Temple's bound with a proved gap for a 10-site piece of the triangular lattice in the Hubbard model

The sites, with one orbital each, lie on a triangular grid:

 1   2       3
   4   5   6   7
     8   9
      10

The 16 nearest-neighbour bonds are 1–2, 4–5–6–7, 8–9–10, 1–4, 2–4, 2–5, 3–6, 3–7, 4–8, 5–8, 5–9, 6–9 and 8–10. The Hamiltonian is H = −t Σ hᵢⱼ + U Σ nᵢ↑nᵢ↓, where hᵢⱼ = Σσ (c†ᵢσ cⱼσ + h.c.) hops along a bond. Here t = 1 and U = 3, so energies are in units of t.

With five electrons and total spin 1/2, this finite lattice model has 3,300 multiplets, with energies E₀ ≤ E₁ ≤ …. We bound E₀ from both sides, using only products of the Hamiltonian with vectors.

Bounds are rounded outwards: lower ones (including Temple's ρ) down, and upper ones (the mean energies) up. Differences and percentages come from the printed numbers.

Temple's inequality says that a state with mean energy m and variance σ² gives E₀ ≥ m − σ²/(ρ − m), provided that m < ρ ≤ E₁. It follows from ⟨(H − E₀)(H − ρ)⟩ ≥ 0. A Ritz value for E₁ is an upper bound, so it can't serve as ρ. But the repulsion is positive, so no level Eⱼ falls as U grows, and at U = 0 all are known. The one-electron levels are −3.6289, −2.1305, −1.6194, −0.1682, 0.2888, 0.8634, 1, 1.5611, 1.8014 and 2.0323. Listing their occupations from the lowest up, the free doublets begin:

level | occupations | energy
E₀ | 221 | −13.1382
E₁ | 212 | −12.6271
E₂ | 2201 | −11.6870
E₃ | 22001 | −11.2300
E₄–E₅ | 2111 | −11.1759

The free E₁ gives ρ = −12.628, but at U = 3 the best trial state has m = −11.741550, which is above it. So start from E₃ ≥ −11.231 and raise U in steps, with the start and the steps planned from the numerical low spectrum up to the final U. Eⱼ ≥ x means that at most j levels lie below x, so finding i of them in a window under x leaves at most j − i below the window, there and at all larger U. Residuals verify each value to 10⁻⁴ (0.02 s in all, without the planning).

U | known | eigenvalues found below that | conclusion
0.8 | E₃ ≥ −11.231 | −11.2424 | E₂ ≥ −11.243
3 | E₂ ≥ −11.243 | −11.2974 | E₁ ≥ −11.298

So ρ = −11.298 is valid at U = 3, whereas such a chain from E₂ is estimated to end near −11.69. The trial states are Lanczos vectors grown from the free ground doublet, which has Σ⟨nᵢ↑nᵢ↓⟩ = 0.0374 + 0.0656 + 2×0.0585 + 0.0881 + 0.0592 + 0.1174 + 0.0519 + 0.0658 + 0.0137 = 0.6161, and so m ≈ −13.1382 + 3×0.6161. The tridiagonal matrix begins with −11.29, −2.76, 1.15, 0.10, −1.60 on its diagonal and 1.92, 2.81, 5.44, 4.98 beside it. Lehmann's bound is Temple's for the vector of the same Krylov space that makes it highest. Widths are shares of the 0.452 that m gains in all.

Lanczos steps | m ≥ E₀ | σ² | ρ − m | Temple | width | Lehmann | width
0 | −11.290 | 3.67 | −0.008 | no bound | – | no bound | –
1 | −11.700 | 0.347 | 0.402 | −12.57 | 192% | −12.50 | 177%
2 | −11.729 | 0.0705 | 0.431 | −11.90 | 38% | −11.87 | 31%
3 | −11.73708 | 0.01974 | 0.43908 | −11.783 | 10% | −11.771 | 7.5%
4 | −11.7397 | 0.00826 | 0.4417 | −11.759 | 4.3% | −11.752 | 2.7%
6 | −11.74094 | 0.00146 | 0.44294 | −11.7443 | 0.74% | −11.7427 | 0.39%
8 | −11.74127 | 0.000579 | 0.44327 | −11.7426 | 0.29% | −11.74177 | 0.11%
10 | −11.74142 | 0.000309 | 0.44342 | −11.74212 | 0.15% | −11.74160 | 0.040%
12 | −11.741499 | 0.000172 | 0.443499 | −11.74189 | 0.087% | −11.741558 | 0.013%
15 | −11.7415444 | 0.000034 | 0.4435444 | −11.741622 | 0.017% | −11.741551 | 0.0015%
20 | −11.741550 | 0.00000012 | 0.443550 | −11.741551 | 0.00022% | −11.741551 | 0.00022%

Taking E₀ ≈ −11.741550, after two steps the upper bound is off by 0.013 and Temple's by 0.16. The inequality allows the admixed states to sit at ρ, 0.444 above E₀, while their typical excitation energy σ²/(m − E₀) is 0.0705/0.013 ≈ 5.4. Temple's result is −11.741551 ≤ E₀ ≤ −11.741550. This doublet is nondegenerate, with the next at least 0.443550 higher.